TM gap above band 7 of a square photonic crystal of round rods, with plane group p4

Light in the plane of an infinite crystal obeys −∇²E = (2πν)² εE, for the field perpendicular to the plane, where ν is 1 over the vacuum wavelength. The cell is spanned by perpendicular vectors of length 1. With centres in fractional coordinates, ε = 9 in discs of radius 0.05 centred at (0, 1/2) and (1/2, 0); ε = 9 in discs of radius 0.08 centred at (0.15, 3/4), (1/4, 0.15), (3/4, 0.85) and (0.85, 1/4); and ε = 2 elsewhere. Bound max ν₇(k) and min ν₈(k) over the Brillouin zone.

Bounds, including that on |k|, are rounded outwards (lower ones down, upper ones up). So are the percentages that bound gap/midgap, which come from the printed bounds on ν.

Wave vectors are listed in the reciprocal basis, so exp(2πi G·r) is periodic for integers G = (h, j), and |G|² = h² + j². The discs fill f = 2×π×0.05² ≈ 0.01571 and 4×π×0.08² ≈ 0.08042 of the cell. So ε has mean 2.673 and Fourier coefficients 7 × Σ f F S, where F = 2J₁(x)/x at x = 2π|G| × radius, and S is the mean of exp(−2πi G·r) over the centres. These are the first few, with each entry calculated from unrounded values:

G | G² | x | F | S | coefficient
(1, 0) | 1 | 0.31, 0.50 | 0.988, 0.969 | 0, 0.294 | 0.160
(1, 1) | 2 | 0.44, 0.71 | 0.976, 0.938 | −1, 0 | −0.107
(2, 0) | 4 | 0.63, 1.01 | 0.951, 0.879 | 1, −0.655 | −0.219
(2, 1) | 5 | 0.70, 1.12 | 0.940, 0.850 | 0, 0.182 | 0.087
(1, 2) | 5 | 0.70, 1.12 | 0.940, 0.850 | 0, −0.769 | −0.368
(2, 2) | 8 | 0.89, 1.42 | 0.904, 0.768 | 1, 0.309 | 0.233
(3, 0) | 9 | 0.94, 1.51 | 0.893, 0.741 | 0, −0.476 | −0.198

Write [g] for a function's matrix in the kept plane waves. Ritz's method, with [ε], gives upper bounds. By Cauchy–Schwarz, multiplication by a positive g is at least the operator that is [1/g]⁻¹ on those waves and 0 on the rest. Apply that to g = c − ε, with a constant c > 9. The omitted waves then decouple and see ε = c. So replacing [ε] by c − [1/g]⁻¹ gives lower bounds, so long as each omitted wave has |k + G|² ≥ cν².

Symmetry and time reversal leave 1/4 of the zone, a triangle with corners Γ = (0, 0), M = (1/2, 1/2) and M′ = (1/2, −1/2). There |k| ≤ 0.7072, so c = (least omitted |G| − 0.7072)²/1.04², rounded down, serves up to ν = 1.04. Where a coarse search puts the edges:

waves | next G² | c | ν₇ at Γ | ν₈ at Γ | time
13 | 5 | 2.16 | ≤ 0.888, no lower bound | ≤ 0.936, no lower bound | 3 ms
45 | 16 | 10 | [0.721, 0.879] | [0.832, 0.926] | 9 ms
137 | 45 | 33.2 | [0.856, 0.868] | [0.9166, 0.9204] | 33 ms
349 | 113 | 91 | [0.8634, 0.8651] | [0.91903, 0.91973] | 0.3 s

With 349 waves, the symmetry points and corners have:

k | vacuum ν² | ν₇ | ν₈
Γ | 0, 1 (×4), 2 (×4) | [0.863, 0.866] | [0.919, 0.920]
X = (1/2, 0) | 1/4 (×2), 5/4 (×4), 9/4 (×2) | [0.820, 0.823] | [0.957, 0.959]
M | 1/2 (×4), 5/2 (×8) | [0.827, 0.830] | [0.975, 0.977]

The quadratic form is convex in k. So on a triangle, the top Ritz value in the centre's seven lowest states is greatest at a corner, and bounds ν₇ from above. Five triangles give ν₇ ≤ 0.8893:

corners | its ν there
Γ, (1/4, 1/4), (1/4, 0) | 0.8855, 0.8294, 0.8111
Γ, (1/2, 0), (1/4, −1/4) | 0.8893, 0.8664, 0.8402
(1/4, −1/4), (1/2, 0), M′ | 0.8302, 0.8362, 0.8689
(1/4, 0), (1/4, 1/4), (1/2, 0) | 0.8033, 0.8477, 0.8486
(1/4, 1/4), M, (1/2, 0) | 0.8331, 0.8890, 0.8413

For ν₈, take the lower-bound form, replace it by its tangent in k at the centre, and add a large penalty, of rank seven, on its own seven lowest states there. The least eigenvalue is then at most ν₈², and concave in k, so it's least at a corner. Five triangles give ν₈ ≥ 0.8780:

corners | its ν there
Γ, (1/4, 0), (1/4, −1/4) | 0.8889, 0.9335, 0.9360
Γ, (1/4, 1/4), (1/2, 0) | 0.8780, 0.9318, 0.9106
(1/4, −1/4), (1/2, 0), M′ | 0.9389, 0.9229, 0.9414
(1/4, 0), (1/2, 0), (1/4, −1/4) | 0.9409, 0.9308, 0.9185
(1/4, 1/4), M, (1/2, 0) | 0.9368, 0.9360, 0.9182

Now bisect the worst cell repeatedly, each half keeping its parent's bound if that is better.

triangles | max ν₇ ≤ | min ν₈ ≥ | gap/midgap ≥ | time
1 + 1 | 0.9510 | 0.8589 | not proved | 0.1 s
5 + 5 | 0.8893 | 0.8780 | not proved | 0.7 s
20 + 20 | 0.8665 | 0.9163 | 5.5% | 2.2 s
80 + 80 | 0.8651 | 0.9190 | 6.0% | 8.7 s

So 0.8651 < ν < 0.9190 has no TM mode. Conversely ν₇ ≥ 0.8634 at Γ and ν₈ ≤ 0.91973 there too, which encloses both edges and limits the ratio to 6.4%. Before rounding, the cutoff's uncertainty in those two levels makes up nearly all of the enclosures' combined width. Those two Ritz states hold 41% and 16% of their electric energy where ε = 9.

TE modes fill this gap: band 6 runs from below 0.766 at X = (1/2, 0) to above 0.999 at M.

With 145 waves and other sizes:

radius | max ν₇ | min ν₈
0.035, 0.065 | [0.916, 0.934] | [0.937, 0.943]
0.045, 0.075 | [0.872, 0.891] | [0.922, 0.929]
0.055, 0.085 | [0.829, 0.845] | [0.905, 0.912]
0.065, 0.095 | [0.791, 0.803] | [0.883, 0.891]

Raising ε anywhere lowers every frequency, so 0.891 < ν < 0.905 stays free of TM modes even if each radius errs independently by up to 0.005.